An angle-dependent inverse-square term in two dimensions

(a) In polar coordinates in two dimensions, let K = −∇² + r² + V(θ)/r² with V = 1 + (1/2) cos θ − (1/20) cos 3θ (ħ²/2m = 1). Decide whether K is bounded below, and if so enclose its lowest energy E₀.
(b) As in (a), with V = 1 + (1/2) cos θ − (1/5) cos 3θ.
(c) As in (a), with V = 1 + (1/2) cos θ − (1/2) cos 3θ.

Bounds are rounded outwards (lower ones down, upper ones up). Gaps and percentages come from the rounded numbers as printed.

(a) Let Λ be the lowest level of the angular operator H = −d²/dθ² + V. The radial problem has Λ/r², so by Hardy's inequality K is bounded below if Λ > 0, and not if Λ < 0. The ground state of H has no node, so work among states even in θ. With c = cos θ ∈ [−1, 1], V = −c³/5 + 13c/20 + 1.

For real W(θ), integrating ‖ψ′ + Wψ‖² by parts gives H = A†A + U, with A = d/dθ + W and U = V + W′ − W². As A†A ≥ 0, Λ ≥ inf U, and a number lies under U if the difference can be written with no negative term. With W = (kc² + bc + a) sin θ, U = k²c⁶ + 2bkc⁵ + (2ak + b² − k²)c⁴ + (2ab − 2bk + 3k − 1/5)c³ + (a² − 2ak − b² + 2b)c² + (−2ab + a − 2k + 13/20)c − a² − b + 1, and inf U is largest near a = −0.478, b = −0.115 and k = 0.0281. For W = (3c²/100 − 23c/200 − 12/25) sin θ,
  W′ = 9c³/100 − 23c²/100 − 27c/50 + 23/200 and W² = −9c⁶/10000 + 69c⁵/10000 + 659c⁴/40000 − 1173c³/10000 − 9839c²/40000 + 69c/625 + 144/625
  U = 9c⁶/10000 − 69c⁵/10000 − 659c⁴/40000 + 73c³/10000 + 639c²/40000 − c/2500 + 4423/5000
  U − 221/250 = c²(c + 1)[(1 − c)[(c + 1)(39/5000 − 9c/10000) + 311/40000] + 1/2500] + (3/5000 − c/2500) ≥ 0
so Λ ≥ 221/250 = 0.884.

Take ψ = 1 − 19c/40 + c²/20, so that ψ′ = (19/40 − c/10) sin θ. Averaging over the normalized measure, ⟨cⁿ⁺²⟩/⟨cⁿ⟩ = (n + 1)/(n + 2) and odd moments vanish, so ⟨c²⟩ = 1/2, ⟨c⁴⟩ = 3/8 and ⟨c⁶⟩ = 5/16. Then
  norm = ⟨c⁴/400 − 19c³/400 + 521c²/1600 − 19c/20 + 1⟩ = 3/3200 + 521/3200 + 1 = 931/800
  kinetic = ⟨−c⁴/100 + 19c³/200 − 69c²/320 − 19c/200 + 361/1600⟩ = −3/800 − 69/640 + 361/1600 = 73/640
  potential = ⟨−c⁷/2000 + 19c⁶/2000 − 127c⁵/2000 + 1293c⁴/8000 − 1147c³/32000 − 467c²/1600 − 3c/10 + 1⟩ = 19/6400 + 3879/64000 − 467/3200 + 1 = 58729/64000
and Λ ≤ (73/640 + 58729/64000)/(931/800) = 66029/74480 < 0.88654.

So K is bounded below. Its Friedrichs extension has E₀ = 2(1 + √Λ), which increases with Λ: E₀ ≥ 2(1 + √(221/250)) = 2 + √2210/25 > 3.88042 and E₀ ≤ 2(1 + √(66029/74480)) < 3.88312.

So 3.88042 ≤ E₀ ≤ 3.88312, a gap of 0.070% of E₀ itself. Numerically (uncertified) E₀ ≈ 3.882964. On the same scale the lower bound misses it by 0.066%, and the upper by 0.0040%.

(b) With c = cos θ ∈ [−1, 1], V = −4c³/5 + 11c/10 + 1.

With W = (kc² + bc + a) sin θ, U = k²c⁶ + 2bkc⁵ + (2ak + b² − k²)c⁴ + (2ab − 2bk + 3k − 4/5)c³ + (a² − 2ak − b² + 2b)c² + (−2ab + a − 2k + 11/10)c − a² − b + 1, and inf U is largest near a = −0.496, b = −0.129 and k = 0.196. For W = (39c²/200 − c/8 − 49/100) sin θ,
  W′ = 117c³/200 − c²/4 − 22c/25 + 1/8 and W² = −1521c⁶/40000 + 39c⁵/800 + 427c⁴/2000 − 137c³/800 − 16623c²/40000 + 49c/400 + 2401/10000
  U = 1521c⁶/40000 − 39c⁵/800 − 427c⁴/2000 − 7c³/160 + 6623c²/40000 + 39c/400 + 8849/10000
  U − 87/100 = (c + 1)[(c + 1/3)²[(1 − c)[(c + 1)(897/8000 − 1521c/40000) + 727/40000] + 971/420000] + (121/420000)(c + 25/33)²] ≥ 0
so Λ ≥ 87/100 = 0.87.

Take ψ = 1 − c/2, so that ψ′ = (1/2) sin θ. Averaging over the normalized measure, ⟨cⁿ⁺²⟩/⟨cⁿ⟩ = (n + 1)/(n + 2) and odd moments vanish, so ⟨c²⟩ = 1/2 and ⟨c⁴⟩ = 3/8. Then
  norm = ⟨c²/4 − c + 1⟩ = 1/8 + 1 = 9/8
  kinetic = ⟨−c²/4 + 1/4⟩ = −1/8 + 1/4 = 1/8
  potential = ⟨−c⁵/5 + 4c⁴/5 − 21c³/40 − 17c²/20 + c/10 + 1⟩ = 3/10 − 17/40 + 1 = 7/8
and Λ ≤ (1/8 + 7/8)/(9/8) = 8/9 < 0.8889.

So K is bounded below. Its Friedrichs extension has E₀ = 2(1 + √Λ), which increases with Λ: E₀ ≥ 2(1 + √(87/100)) = 2 + √87/5 > 3.8654 and E₀ ≤ 2(1 + √(8/9)) = 2 + 4√2/3 < 3.8857.

So 3.8654 ≤ E₀ ≤ 3.8857, a gap of 0.52% of E₀ itself. Numerically (uncertified) E₀ ≈ 3.88164. On the same scale the lower bound misses it by 0.42%, and the upper by 0.10%.

(c) With c = cos θ ∈ [−1, 1], V = −2c³ + 2c + 1.

With W = (bc² + a) sin θ, U = b²c⁶ + (2ab − b²)c⁴ + (3b − 2)c³ + (a² − 2ab)c² + (a − 2b + 2)c + 1 − a², and inf U is largest near a = −0.425 and b = 0.638. For W = (3c²/5 − 2/5) sin θ,
  W′ = 9c³/5 − 8c/5 and W² = −9c⁶/25 + 21c⁴/25 − 16c²/25 + 4/25
  U = 9c⁶/25 − 21c⁴/25 − c³/5 + 16c²/25 + 2c/5 + 21/25
  U − 23/30 = (c + 1/3)²[(9/25)(c² − c/3 − 7/6)² + (2/25)(c + 1/6)² + 19/2100] + (1/70)(c + 10/9)² ≥ 0
so Λ ≥ 23/30 > 0.766.

Take ψ = 1 − c/2, so that ψ′ = (1/2) sin θ. Averaging over the normalized measure, ⟨cⁿ⁺²⟩/⟨cⁿ⟩ = (n + 1)/(n + 2) and odd moments vanish, so ⟨c²⟩ = 1/2 and ⟨c⁴⟩ = 3/8. Then
  norm = ⟨c²/4 − c + 1⟩ = 1/8 + 1 = 9/8
  kinetic = ⟨−c²/4 + 1/4⟩ = −1/8 + 1/4 = 1/8
  potential = ⟨−c⁵/2 + 2c⁴ − 3c³/2 − 7c²/4 + c + 1⟩ = 3/4 − 7/8 + 1 = 7/8
and Λ ≤ (1/8 + 7/8)/(9/8) = 8/9 < 0.889.

So K is bounded below. Its Friedrichs extension has E₀ = 2(1 + √Λ), which increases with Λ: E₀ ≥ 2(1 + √(23/30)) = 2 + √690/15 > 3.751 and E₀ ≤ 2(1 + √(8/9)) = 2 + 4√2/3 < 3.886.

So 3.751 ≤ E₀ ≤ 3.886, a gap of 3.5% of E₀ itself. Numerically (uncertified) E₀ ≈ 3.8705. On the same scale the lower bound misses it by 3.1%, and the upper by 0.40%.